Which operators carry a lower bound: 5 electrons in 4 orbitals of the radical N=[S]N with its H4–N1–S–N3 dihedral at 100°

The radical H₃N₂S (SMILES N=[S]N, with its heavy atoms numbered from the left), turned about its N1–S bond so that the dihedral H4–N1–S–N3 is 100° (from 169°). Bond lengths in Å: N1–S 1.57. We keep 5 electrons in 4 localized ROHF/def2-SVP orbitals of the doublet, and freeze the other 28. Filled in the mean field: 1 = σ(N1–S), 2 = π(N1–S). Half filled: 3 = π*(N1–S). Empty: 4 = σ*(N1–S).

Let a_p and b_p remove an up and a down electron from orbital p, and E_pq = a_p†a_q + b_p†b_q. Then H = Σ h_pq E_pq + ½ Σ (pq|rs) (E_pq E_rs − δ_qr E_ps) is defined by these rounded integrals, with h_pq = h_qp and (pq|rs) = (qp|rs) = (rs|pq). Any others are set to zero. That can drop small repulsion integrals, apart from their mean field, which we add to h. With that and the rounding, this H is only a model of the active space. Energies are in millihartree.
h11 = −3027, h22 = −2038, h33 = −2118, h44 = −1859, h12 = −19, h13 = 17, h14 = −136, h23 = −153, h24 = −34, h34 = 42
(11|11) = 748, (11|22) = 432, (11|33) = 521, (11|44) = 589, (22|22) = 454, (22|33) = 349, (22|44) = 416, (33|33) = 574, (33|44) = 459, (44|44) = 531
(12|12) = 32, (13|13) = 40, (14|14) = 134, (23|23) = 63, (24|24) = 27, (34|34) = 24
(11|12) = 14, (11|13) = −2, (11|14) = 90, (11|23) = 57, (11|24) = 16, (11|34) = −17, (22|12) = −2, (22|13) = 12, (22|14) = −37, (22|23) = −41, (22|24) = −2, (22|34) = −10, (33|13) = −31, (33|14) = 114, (33|23) = 96, (33|24) = 16, (33|34) = −4, (44|12) = 12, (44|13) = 3, (44|14) = 54, (44|23) = 27, (44|24) = 7, (44|34) = −7
(12|13) = 16, (12|14) = 8, (12|23) = 9, (12|24) = −15, (12|34) = 16, (13|14) = −17, (13|23) = −13, (13|24) = 7, (13|34) = 19, (14|23) = 65, (14|24) = 13, (14|34) = 6, (23|24) = 5, (23|34) = 6

E₀ is the lowest energy of this finite-basis H for 5 electrons with total spin 1/2. ⟨H⟩ is linear in the moments γ_pq = ⟨E_pq⟩ and Γ(pq|rs) = ⟨E_pq E_rs⟩ − δ_qr γ_ps, the spin-free one- and two-electron reduced density matrices (RDMs). As H is real, we can take the state to be real, with γ_pq = γ_qp and Γ(pq|rs) = Γ(rs|pq) = Γ(qp|sr). Minimizing ⟨H⟩ over all values of the moments that meet a chosen set of necessary conditions is a semidefinite program, and gives a lower bound (the variational 2-RDM method, or bootstrap).

Our operators are the excitations E_pq, the triplet excitations M_pq = √6 b_p†a_q, the singlet pairs S_pq = b_q a_p + b_p a_q, the triplet pairs T_pq = √6 a_q a_p, the hole pairs S† and T†, and c_p = √2 a_p and c†. The square roots only clear fractions. Averaging a state over all directions of its spin leaves γ and Γ unchanged, so we always do so, for trial states too. Then γ and Γ determine the averages of our operators' products. Normal ordering gives
⟨E_pq†E_rs⟩ = δ_pr γ_qs + Γ(qp|rs)
⟨M_pq†M_rs⟩ = 3δ_pr γ_qs − Γ(qp|rs) − 2Γ(qs|rp)
⟨S_pq†S_rs⟩ = Γ(pr|qs) + Γ(ps|qr)
⟨T_pq†T_rs⟩ = Γ(pr|qs) − Γ(ps|qr)
For holes, add 2δ_pq w_rs + 2δ_rs w_pq − δ_ps w_rq − δ_rq w_ps to each Γ(pq|rs), where w = δ − γ.

The N-representability conditions that we impose are:
- Sum rules, two for the number of electrons and one for the total spin: R = Σ γ_pp − 5, R_pq = Σ_r Γ(pq|rr) − 4γ_pq and V = Σ Γ(pq|qp) + 4 are zero.
- Box bounds: 0 ≤ γ_pp ≤ 2, 0 ≤ Γ(pp|qq) ≤ 4, and any other γ is within ±1 and Γ within ±2.
- ⟨A†A⟩ ≥ 0 for each single operator A above.
- The square O†O has ⟨O†O⟩ ≥ 0 for every real combination O of the operators in a chosen basis, so that their moment matrix ⟨A†B⟩ is positive semidefinite. It has a block for each type of operator, and the constant 1 counts as type E. Complete blocks give the P (S, T), Q (S†, T†) and G (E, M) conditions.

This H is small enough to diagonalize, so we do that first. To make a trial state, we take the main kets of the exact lowest state, and optimize and round their amplitudes. This trial state, which we don't normalize, gives an upper bound. In its kets, pq creates the singlet pair a_p†b_q† + a_q†b_p†, pp creates a_p†b_p†, and a lone p creates a_p†.
ψ = 200|11 22 3⟩ − 14|11 33 2⟩ − 13|22 44 3⟩ + 10|14 33 2⟩ − 5|11 44 3⟩ + 4|22 34 1⟩ + 2|11 34 2⟩ − 2|12 33 4⟩ + 2|12 44 3⟩ − 2|22 33 4⟩
Its energy is U ≈ −7761.987, and its correlation energy, counted from its first ket, is 17.0. The orbitals hold 1.98, 1.99, 1.01 and 0.02 electrons. By the gap we mean U minus the lower bound, and by a gain or loss a rise or fall of the lower bound. We also use E₀ to judge our progress and decide when to stop.

We start with all 73 operators in the basis. The bound is then −7763.428, and the gap is 1.441. Adding the T1 and T2 conditions as well, ⟨O†O + OO†⟩ ≥ 0 for every cubic O, would leave 0.250. The question is which of our operators the bound needs, if we let the gap grow to a limit of about 8.9. Choices are made before rounding, and ties or very near ties are broken arbitrarily. Gains, losses and computed bounds follow from the rounded gaps, so a very small gain or loss shows as zero. Moments, matrix entries, weights and other diagnostics are each rounded from unrounded values, so they can disagree in the last digits, or show as zero when small. Numbers are computed in floating point unless they are called proved. Proved bounds are rounded outwards, and the windows between them come from the printed numbers, as do percentages. By the minimizer we mean the optimal moments, taken near their analytic centre if they aren't unique.

Leaving aside the smallest blocks:
block | operators | gap without it | gap with no other block
E | 17 | 21.28 | 29.58
M | 16 | 1.898 | 190.6
S | 10 | 1.755 | 1515
S† | 10 | 14.19 | 1144
T | 6 | 1.441 | 4417
T† | 6 | 1.545 | 4211

The dual solution is a certificate: it writes ⟨H⟩ as the bound plus nonnegative terms, such as weighted squares. A term's slack is its value in ψ, so the slacks add up to the gap and show where the bound, or ψ, falls short. In a tight certificate, an operator's square can therefore have a large weight only if the operator nearly annihilates ψ. A certificate's split into squares isn't unique, so squares that we quote in different places can come from different splits.

These are some of the certificate's main squares:
weight | operator | slack
470 | E14 + 0.28 E23 − 0.23 E44 + 0.83 + … | 0.23
112 | S13† − 0.75 S24† + 0.2 S12† − 0.12 S33† + … | 0.28
100 | E34 + 0.75 E21 − 0.15 E12 + 0.15 E24 + … | 0.24
91 | S11† + 0.17 S22† + 0.1 S24† + 0.09 S33† + … | 0.03
67 | M14 − 0.4 M11 − 0.34 M44 − 0.19 M23 + … | 0.19
50 | S12† − 0.39 S24† + 0.06 S34† + 0.04 S14† + … | 0.03
47 | M24 + 0.08 M13 + 0.08 M21 − 0.06 M31 + … | 0.03
Since E14 puts an electron into the nearly full σ(N1–S), it nearly annihilates ψ, and its square averages to only 0.021 there.
Since S13† puts an electron into the nearly full σ(N1–S), it nearly annihilates ψ, and its square averages to only 0.0046 there.
To see why S12† and S34† go together, note that S12†|14 33 2⟩ = −S34†|11 22 3⟩ and S12†|12 33 4⟩ = 2 S34†|11 22 3⟩. In ψ, |14 33 2⟩, |12 33 4⟩ and |11 22 3⟩ have amplitudes 10, −2 and 200, so they cancel in S12† + 0.07 S34†. Its square averages to 0.00040 in ψ, against 0.0052 for S12† alone.

Losses from leaving out sum rules instead: the R_pp → 0.223; the other R_pq → 0.000; the spin rules → 0.321; all but R → 0.461.

We first remove the whole of blocks T, c and c†, which leaves a gap of 1.441. We then try removing each operator in turn, and drop E33, M12, M13, M21, M34, M43, S12, S13, S14, S24, S34 and T12†, which add little. That leaves a gap of 1.472. From here we remove one operator at a time. Removing an operator is like adding an infinite ε to its diagonal entry in the moment matrix. As ε grows, the bound falls at the rate Z, the operator's diagonal entry in the certificate's Gram matrix. But Z shrinks as other operators take over, at first over the range r = −Z/(dZ/dε). So Zr is a rough guide to the loss. It is usually too low, and far too low if the others can't take over fully. One extra solve gives Z and r for every operator, from the interior-point solver's Hessian on the central path at a barrier weight of gap/200. The first time, we try every removal by solving again. After that we try the four with the least Zr, five at random, and those that lost least when last tried. We take the one that loses least, and the tables show it with a random sample of the others that we tried.

Next we remove these, with the gap after each: M22 → 1.487; T13† → 1.507.

With 45 operators left, the gap is 1.507. We try 9 removals, and show 8.
operator | Z | r | Zr | loss
E23 | 41 | 0.0083 | 0.34 | 1.83
M14 | 69 | 0.024 | 1.7 | 0.493
S22 | 0.011 | 2.0 | 0.022 | 0.026
S23 | 0.042 | 0.50 | 0.021 | 0.028
S22† | 68 | 0.033 | 2.2 | 4.85
T23† | 3.5 | 0.0050 | 0.018 | 0.037
T24† | 1.2 | 0.018 | 0.022 | 0.052
T34† | 0.015 | 2.0 | 0.030 | 0.068
We remove S22, which takes a singlet pair from π(N1–S).
The new minimizer has Γ(34|34) = −0.00932 (0.000 in ψ; coefficient 24 in ⟨H⟩, counting every term with this moment), Γ(11|11) = 1.977, Γ(12|12) = 0.004, Γ(13|13) = 0.0006, Γ(14|14) = −0.1353, Γ(22|22) = 1.98, Γ(23|23) = 0.0003, Γ(24|24) = −0.0601, Γ(33|33) = 0.02099 and Γ(44|44) = 0.01496. For O = S44 + 0.44 S33 + 0.07 S11 + 0.03 S22,
⟨O†O⟩ = 2Γ(44|44) + 0.3872Γ(33|33) + 0.0098Γ(11|11) + 0.0018Γ(22|22) + 1.76Γ(34|34) + 0.28Γ(14|14) + 0.12Γ(24|24) + 0.1232Γ(13|13) + 0.0528Γ(23|23) + 0.0084Γ(12|12) = 0.06099 (diagonal) − 0.06138 (cross terms) = −0.00039, against 0.010 in ψ.

With 44 operators left, the gap is 1.533. We try 8 removals, and show 7.
operator | Z | r | Zr | loss
E13 | 4.0 | 0.0064 | 0.026 | 0.197
E24 | 68 | 0.0083 | 0.56 | 0.464
E34 | 95 | 0.031 | 2.9 | 2.13
E42 | 0.16 | 1.4 | 0.22 | 0.423
S23 | 0.045 | 0.48 | 0.022 | 0.029
S23† | 86 | 0.0080 | 0.69 | 4.69
T23† | 3.6 | 0.0050 | 0.018 | 0.039
We remove S23, which takes a singlet pair from π(N1–S) and π*(N1–S).
The new minimizer has Γ(34|34) = −0.011 (0.000 in ψ; coefficient 24 in ⟨H⟩). For A = S44, B = S33, C = S23 and D = S11,
⟨A†A⟩ = 2Γ(44|44) = 0.0300
⟨A†B⟩ = 2Γ(34|34) = −0.0224, ⟨B†B⟩ = 2Γ(33|33) = 0.0430
⟨A†C⟩ = 2Γ(24|34) = −0.009, ⟨B†C⟩ = 2Γ(23|33) = 0.136, ⟨C†C⟩ = Γ(22|33) + Γ(23|32) = 1.00
⟨A†D⟩ = 2Γ(14|14) = −0.270, ⟨B†D⟩ = 2Γ(13|13) = 0.001, ⟨C†D⟩ = 2Γ(12|13) = 0.00, ⟨D†D⟩ = 2Γ(11|11) = 3.95
So O = A + 0.7B − 0.1C + 0.07D has ⟨O†O⟩ = −0.0059, against 0.016 in ψ.

Next we remove T23†, which leaves a gap of 1.597.

With 42 operators left, the gap is 1.597. We try 9 removals, and show 6.
operator | Z | r | Zr | loss
E12 | 1.5 | 0.012 | 0.018 | 0.026
M33 | 0.18 | 1.5 | 0.27 | 0.350
M41 | 0.30 | 2.2 | 0.66 | 0.536
S14† | 7.4 | 0.016 | 0.12 | 0.267
T24† | 1.2 | 0.019 | 0.023 | 0.054
T34† | 0.014 | 2.0 | 0.028 | 0.059
We remove E12, which moves an electron from π(N1–S) to σ(N1–S).

With 41 operators left, the gap is 1.623. We try 9 removals, and show 8.
operator | Z | r | Zr | loss
E13 | 3.9 | 0.010 | 0.039 | 1.104
E31 | 1.4 | 0.81 | 1.1 | 1.231
E34 | 98 | 0.039 | 3.8 | 2.27
E41 | 3.4 | 1.9 | 6.5 | 10.61
M33 | 0.19 | 1.6 | 0.30 | 0.364
S11 | 0.043 | 1.4 | 0.060 | 0.098
T24† | 1.0 | 0.018 | 0.018 | 0.040
T34† | 0.012 | 1.9 | 0.023 | 0.049
We remove T24†, which puts a triplet pair into π(N1–S) and σ*(N1–S).
The new minimizer has γ44 = 0.0191 (0.0171 in ψ). For A = T14†, B = T24† and C = T34†,
⟨A†A⟩ = 6 − 3γ11 − 3γ44 + Γ(11|44) − Γ(14|41) = 0
⟨A†B⟩ = −3γ12 + Γ(12|44) − Γ(14|42) = −0.0051, ⟨B†B⟩ = 6 − 3γ22 − 3γ44 + Γ(22|44) − Γ(24|42) = 0.025
⟨A†C⟩ = −3γ13 + Γ(13|44) − Γ(14|43) = −0.006, ⟨B†C⟩ = −3γ23 + Γ(23|44) − Γ(24|43) = −0.20, ⟨C†C⟩ = 6 − 3γ33 − 3γ44 + Γ(33|44) − Γ(34|43) = 2.94
So O = A + 0.4B + 0.03C has ⟨O†O⟩ = −0.0026, against 0.0026 in ψ.

Next we remove these, with the gap after each: T14† → 1.676; T34† → 1.676.

With 38 operators left, the gap is 1.676. We try 9 removals, and show 6.
operator | Z | r | Zr | loss
E23 | 40 | 0.0087 | 0.35 | 1.81
E43 | 0.076 | 0.69 | 0.052 | 0.137
M33 | 0.20 | 1.6 | 0.32 | 0.401
M44 | 14 | 0.018 | 0.25 | 0.246
S11 | 0.043 | 1.4 | 0.060 | 0.097
S11† | 92 | 0.024 | 2.2 | 67.8
We remove S11, which takes a singlet pair from σ(N1–S).
The new minimizer has Γ(34|34) = −0.0178 (0.000 in ψ; coefficient 24 in ⟨H⟩), Γ(11|11) = 1.98, Γ(13|13) = 0.00, Γ(14|14) = −0.137, Γ(33|33) = 0.022 and Γ(44|44) = 0.014. For O = S44 + 0.6 S33 + 0.07 S11,
⟨O†O⟩ = 2Γ(44|44) + 0.72Γ(33|33) + 0.0098Γ(11|11) + 2.4Γ(34|34) + 0.28Γ(14|14) + 0.168Γ(13|13) = 0.0280 + 0.0158 + 0.0194 − 0.0427 − 0.0384 + 0.0000 = −0.0179, against 0.019 in ψ.

With 37 operators left, the gap is 1.773. We try 12 removals, and show 8.
operator | Z | r | Zr | loss
E11 | 26 | 0.0026 | 0.068 | 0.200
E21 | 45 | 0.017 | 0.77 | 0.712
E43 | 0.11 | 0.60 | 0.066 | 0.172
M23 | 3.1 | 0.033 | 0.10 | 0.157
M32 | 0.037 | 2.1 | 0.078 | 0.149
S12† | 56 | 0.0076 | 0.43 | 1.61
S33† | 57 | 0.0024 | 0.14 | 8.95
S34† | 0.41 | 0.19 | 0.078 | 0.274
We remove M32, which moves an electron from π(N1–S) to π*(N1–S) and flips its spin.

With 36 operators left, the gap is 1.922. We try 9 removals, and show 7.
operator | Z | r | Zr | loss
E11 | 24 | 0.0024 | 0.058 | 0.148
E13 | 4.3 | 0.0092 | 0.040 | 1.071
E43 | 0.11 | 0.63 | 0.069 | 0.159
E44 | 35 | 0.0030 | 0.11 | 0.273
M23 | 3.6 | 0.033 | 0.12 | 0.156
S14† | 4.0 | 0.025 | 0.10 | 6.42
S44† | 0.64 | 1.7 | 1.1 | 1.49
We remove E11, which counts the electrons in σ(N1–S).
The new minimizer has γ34 = −0.0048 (−0.0013 in ψ; coefficient 84 in ⟨H⟩) and γ44 = 0.0198 (0.0171 in ψ). For A = E11, B = E44, C = E34 and D = 1,
⟨A†A⟩ = γ11 + Γ(11|11) = 3.9597
⟨A†B⟩ = Γ(11|44) = 0.0112, ⟨B†B⟩ = γ44 + Γ(44|44) = 0.0334
⟨A†C⟩ = Γ(11|34) = −0.0053, ⟨B†C⟩ = Γ(34|44) = 0.0039, ⟨C†C⟩ = γ44 + Γ(34|43) = 0.0096
⟨A†D⟩ = γ11 = 1.98319, ⟨B†D⟩ = γ44 = 0.01978, ⟨C†D⟩ = γ34 = −0.00482, ⟨D†D⟩ = 1
So O = A + 0.9B − 0.8C − 2D has ⟨O†O⟩ = −0.0035, against 0.0061 in ψ.

With 35 operators left, the gap is 2.070. We try 10 removals, and show 6.
operator | Z | r | Zr | loss
E13 | 3.8 | 0.0088 | 0.033 | 1.07
E21 | 40 | 0.014 | 0.56 | 0.659
E44 | 4.4 | 0.031 | 0.14 | 0.259
M11 | 13 | 0.012 | 0.16 | 0.287
M23 | 2.7 | 0.028 | 0.076 | 0.109
S44 | 4.6 | 0.039 | 0.18 | 0.214
We remove M23, which moves an electron from π*(N1–S) to π(N1–S) and flips its spin.
The new minimizer has Γ(11|13) = 0.04 (0.00 in ψ; coefficient −4 in ⟨H⟩) and Γ(44|44) = 0.014 (0.010 in ψ). For A = M11, B = M44, C = M23 and D = M31,
⟨A†A⟩ = 3γ11 − 3Γ(11|11) = 0.0191
⟨A†B⟩ = −Γ(11|44) − 2Γ(14|41) = −0.0151, ⟨B†B⟩ = 3γ44 − 3Γ(44|44) = 0.0165
⟨A†C⟩ = −Γ(11|23) − 2Γ(12|31) = −0.0146, ⟨B†C⟩ = −Γ(23|44) − 2Γ(24|43) = −0.0036, ⟨C†C⟩ = 3γ33 − 2Γ(22|33) − Γ(23|32) = 0.038
⟨A†D⟩ = −3Γ(11|13) = −0.123, ⟨B†D⟩ = −Γ(13|44) − 2Γ(14|43) = −0.001, ⟨C†D⟩ = −3Γ(13|23) = 0.00, ⟨D†D⟩ = 3γ11 − 2Γ(11|33) − Γ(13|31) = 2.95
So O = A + 0.8B + 0.4C + 0.04D has ⟨O†O⟩ = −0.0076, against 0.016 in ψ.

With 34 operators left, the gap is 2.179. We try 10 removals, and show 7.
operator | Z | r | Zr | loss
E13 | 3.9 | 0.0065 | 0.025 | 1.10
E43 | 0.10 | 0.63 | 0.063 | 0.149
M11 | 6.6 | 0.011 | 0.073 | 0.198
M24 | 49 | 0.016 | 0.78 | 0.682
M44 | 5.0 | 0.014 | 0.070 | 0.051
S11† | 91 | 0.038 | 3.5 | 69.0
S34† | 0.84 | 0.35 | 0.29 | 0.552
We remove M44, which flips the spin in σ*(N1–S). That makes E23 matter more: its loss rises from 4.12 to 5.81.
The new minimizer has Γ(11|13) = 0.07 (0.00 in ψ; coefficient −4 in ⟨H⟩) and Γ(44|44) = 0.017 (0.010 in ψ). For A = M11, B = M44 and C = M31,
⟨A†A⟩ = 3γ11 − 3Γ(11|11) = 0.019
⟨A†B⟩ = −Γ(11|44) − 2Γ(14|41) = −0.0153, ⟨B†B⟩ = 3γ44 − 3Γ(44|44) = 0.009
⟨A†C⟩ = −3Γ(11|13) = −0.208, ⟨B†C⟩ = −Γ(13|44) − 2Γ(14|43) = −0.001, ⟨C†C⟩ = 3γ11 − 2Γ(11|33) − Γ(13|31) = 2.95
So O = A + 0.9B + 0.1C has ⟨O†O⟩ = −0.014, against 0.037 in ψ.

Next we remove E43, which leaves a gap of 2.363.

With 32 operators left, the gap is 2.363. We try 13 removals, and show 6.
operator | Z | r | Zr | loss
E22 | 33 | 0.029 | 1.0 | 26.73
E34 | 117 | 0.080 | 9.4 | 4.15
E41 | 3.6 | 1.9 | 6.8 | 11.36
M11 | 1.8 | 0.027 | 0.049 | 0.143
M42 | 0.050 | 3.7 | 0.19 | 0.345
S33 | 4.0 | 0.095 | 0.38 | 0.98
We remove M11, which flips the spin in σ(N1–S).
The new minimizer has Γ(12|41) = −0.014 (0.009 in ψ; coefficient 16 in ⟨H⟩) and Γ(11|13) = 0.08 (0.00 in ψ; coefficient −4 in ⟨H⟩). For A = M11, B = M24 and C = M31,
⟨A†A⟩ = 3γ11 − 3Γ(11|11) = 0.019
⟨A†B⟩ = −Γ(11|24) − 2Γ(12|41) = 0.009, ⟨B†B⟩ = 3γ44 − 2Γ(22|44) − Γ(24|42) = 0.021
⟨A†C⟩ = −3Γ(11|13) = −0.24, ⟨B†C⟩ = −Γ(13|24) − 2Γ(14|23) = 0.19, ⟨C†C⟩ = 3γ11 − 2Γ(11|33) − Γ(13|31) = 2.95
So O = A − 0.8B + 0.1C has ⟨O†O⟩ = −0.031, against 0.032 in ψ.

With 31 operators left, the gap is 2.506. We try 10 removals, and show 8.
operator | Z | r | Zr | loss
1 | 129 | 0.0074 | 1.0 | 26.37
E42 | 0.24 | 1.4 | 0.34 | 0.60
M31 | 0.17 | 1.3 | 0.22 | 0.408
M33 | 0.088 | 1.8 | 0.16 | 0.279
M42 | 0.048 | 3.6 | 0.17 | 0.327
S44 | 5.5 | 0.068 | 0.37 | 0.94
S12† | 89 | 0.023 | 2.0 | 5.68
S14† | 8.2 | 0.034 | 0.28 | 75.8
We remove M33, which flips the spin in π*(N1–S).
The new minimizer has Γ(11|44) = 0.015 (0.010 in ψ) and Γ(13|34) = −0.06 (−0.01 in ψ; coefficient 38 in ⟨H⟩). For A = M14, B = M41 and C = M33,
⟨A†A⟩ = 3γ44 − 2Γ(11|44) − Γ(14|41) = 0.0323
⟨A†B⟩ = −3Γ(14|14) = 0.426, ⟨B†B⟩ = 3γ11 − 2Γ(11|44) − Γ(14|41) = 5.92
⟨A†C⟩ = −2Γ(13|34) − Γ(14|33) = 0.143, ⟨B†C⟩ = −2Γ(13|34) − Γ(14|33) = 0.14, ⟨C†C⟩ = 3γ33 − 3Γ(33|33) = 2.97
So O = A − 0.07B − 0.04C has ⟨O†O⟩ = −0.0042, against 0.0027 in ψ.

With 30 operators left, the gap is 2.785. We try 9 removals.
operator | Z | r | Zr | loss
E13 | 6.4 | 0.011 | 0.070 | 22.55
E41 | 3.6 | 2.0 | 7.2 | 11.77
E42 | 0.25 | 1.4 | 0.35 | 0.63
M24 | 26 | 0.025 | 0.65 | 0.42
M31 | 0.14 | 1.4 | 0.20 | 0.37
M42 | 0.043 | 3.5 | 0.15 | 0.32
S12† | 97 | 0.037 | 3.6 | 5.63
S14† | 8.4 | 0.032 | 0.27 | 75.7
S33† | 61 | 0.0024 | 0.15 | 44.6
We remove M42, which moves an electron from π(N1–S) to σ*(N1–S) and flips its spin. That makes S44† matter more: its loss rises from 3.48 to 4.79.
The new minimizer has Γ(22|44) = 0.036 (0.025 in ψ) and Γ(24|24) = −0.09 (−0.05 in ψ; coefficient 27 in ⟨H⟩). For A = M24, B = M31 and C = M42,
⟨A†A⟩ = 3γ44 − 2Γ(22|44) − Γ(24|42) = 0.014
⟨A†B⟩ = −Γ(13|24) − 2Γ(14|23) = 0.19, ⟨B†B⟩ = 3γ11 − 2Γ(11|33) − Γ(13|31) = 2.97
⟨A†C⟩ = −3Γ(24|24) = 0.27, ⟨B†C⟩ = −2Γ(12|43) − Γ(13|42) = −0.01, ⟨C†C⟩ = 3γ22 − 2Γ(22|44) − Γ(24|42) = 5.91
So O = A − 0.06B − 0.05C has ⟨O†O⟩ = −0.010, against 0.0047 in ψ.

With 29 operators left, the gap is 3.11. We try 12 removals, and show 8.
operator | Z | r | Zr | loss
E13 | 6.9 | 0.011 | 0.076 | 22.23
E21 | 43 | 0.017 | 0.73 | 0.93
E22 | 34 | 0.029 | 1.0 | 26.17
E41 | 3.7 | 1.9 | 7.0 | 12.07
M14 | 48 | 0.035 | 1.7 | 0.86
M31 | 0.070 | 0.80 | 0.056 | 0.09
S24† | 35 | 0.010 | 0.35 | 1.10
S33† | 55 | 0.0019 | 0.10 | 44.4
We remove M31, which moves an electron from σ(N1–S) to π*(N1–S) and flips its spin.

With 28 operators left, the gap is 3.20. We try 11 removals, and show 7.
operator | Z | r | Zr | loss
E21 | 44 | 0.015 | 0.66 | 0.92
E24 | 97 | 0.022 | 2.1 | 23.13
E32 | 4.0 | 1.6 | 6.4 | 13.65
M24 | 1.5 | 0.017 | 0.026 | 0.10
S13† | 136 | 0.074 | 10 | 122.7
S33† | 54 | 0.0019 | 0.10 | 44.3
S34† | 1.5 | 0.73 | 1.1 | 3.12
We remove M24, which moves an electron from σ*(N1–S) to π(N1–S) and flips its spin. That makes E21 matter more: its loss rises from 0.92 to 7.62.

Next we remove these, with the gap after each: M14 → 3.97; M41 → 3.97; E42 → 4.90.

With 24 operators left, the gap is 4.90. We try 9 removals, and show 8.
operator | Z | r | Zr | loss
E13 | 5.4 | 0.019 | 0.10 | 36.3
E14 | 412 | 0.34 | 140 | 51.8
E24 | 79 | 0.015 | 1.2 | 36.9
E41 | 4.2 | 2.1 | 8.8 | 12.30
S33 | 1.9 | 0.13 | 0.25 | 1.25
S44 | 14 | 0.027 | 0.38 | 1.25
S12† | 175 | 0.071 | 12 | 9.56
S24† | 59 | 0.011 | 0.65 | 1.68
We remove S33, which takes a singlet pair from π*(N1–S). That makes S44† matter more: its loss rises from 60.8 to 107.5.

Next we remove these, with the gap after each: S44 → 6.15; S24† → 7.73.

Every removal that we try now would take the gap past our limit, so we stop. A check of all the removals shows that the cheapest, of E31, would raise it to 10.41. We end with these 21 operators, for which the bound is −7769.72 and the gap is 7.73:
Block E: all but E11, E12, E33, E42 and E43
Block S†: all but S24†

Losses don't add. Two operators that can stand in for each other lose more together than the sum, and two that need each other lose less. We try a random 40 of the 164 pairs that share an orbital or a block. These are the three that lose most relative to the sum, the two that lose least, and two more at random:
A | B | without A | without B | without both
E14 | E23 | 352 | 209.8 | 482
E14 | E41 | 352 | 12.08 | 860
E31 | S34† | 2.68 | 6.18 | 113.0
E41 | S34† | 12.08 | 6.18 | 51.7
E44 | S34† | 23.6 | 6.18 | 93.4
S23† | S33† | 118.5 | 91.3 | 166.1
S34† | S44† | 6.18 | 107.5 | 112.1

For comparison, a greedy search upwards from an empty basis picks these, with the gap after each: M21 and M24 → 3910; M34 → 3629; M31 → 3195; M13 → 2889; M12, M14 and M32 → 2091; M22 → 1670; M33 → 1267; M41 → 896; M44 → 649; M23 → 470; M43 → 328; M42 → 249.3; M11 → 190.6; E14, E22, E23 and E33 → 94.1; E32 → 49.6.

The sum-of-squares certificate for the conditions that we chose, rounded to rational numbers and verified in exact arithmetic, proves E₀ ≥ −7769.72. These are some of its main squares:
weight | operator | slack
440 | E14 − 0.29 E22 + 0.14 E23 + 0.59 + … | 0.8
194 | S12† + 0.07 S13† + 0.07 S34† − 0.04 S22† + … | 0.2
156 | E34 + 0.12 E13 + 0.1 E21 + 0.06 E31 + … | 0.9
146 | S11† + 0.09 S44† + 0.06 S33† + 0.06 S22† + … | 0.3
89 | E23 − 0.3 E22 − 0.08 E44 + 0.52 + … | 0.2
82 | S22† + 0.22 S33† + 0.07 S44† − 0.05 S14† + … | 0.9
Note that S11†|22 44 3⟩ = S44†|11 22 3⟩. These kets have amplitudes −13 and 200 in ψ, so they cancel in S11† + 0.065 S44†. Its square averages to 0.00047 in ψ, against 0.017 for S11† alone.

With the trial state, we have proved −7769.72 ≤ E₀ ≤ −7761.98, a window of 7.74, or 46% of ψ's correlation energy. Our earlier diagonalization gave E₀ ≈ −7762.14, so the lower bound is off by 7.58 and the upper by 0.16.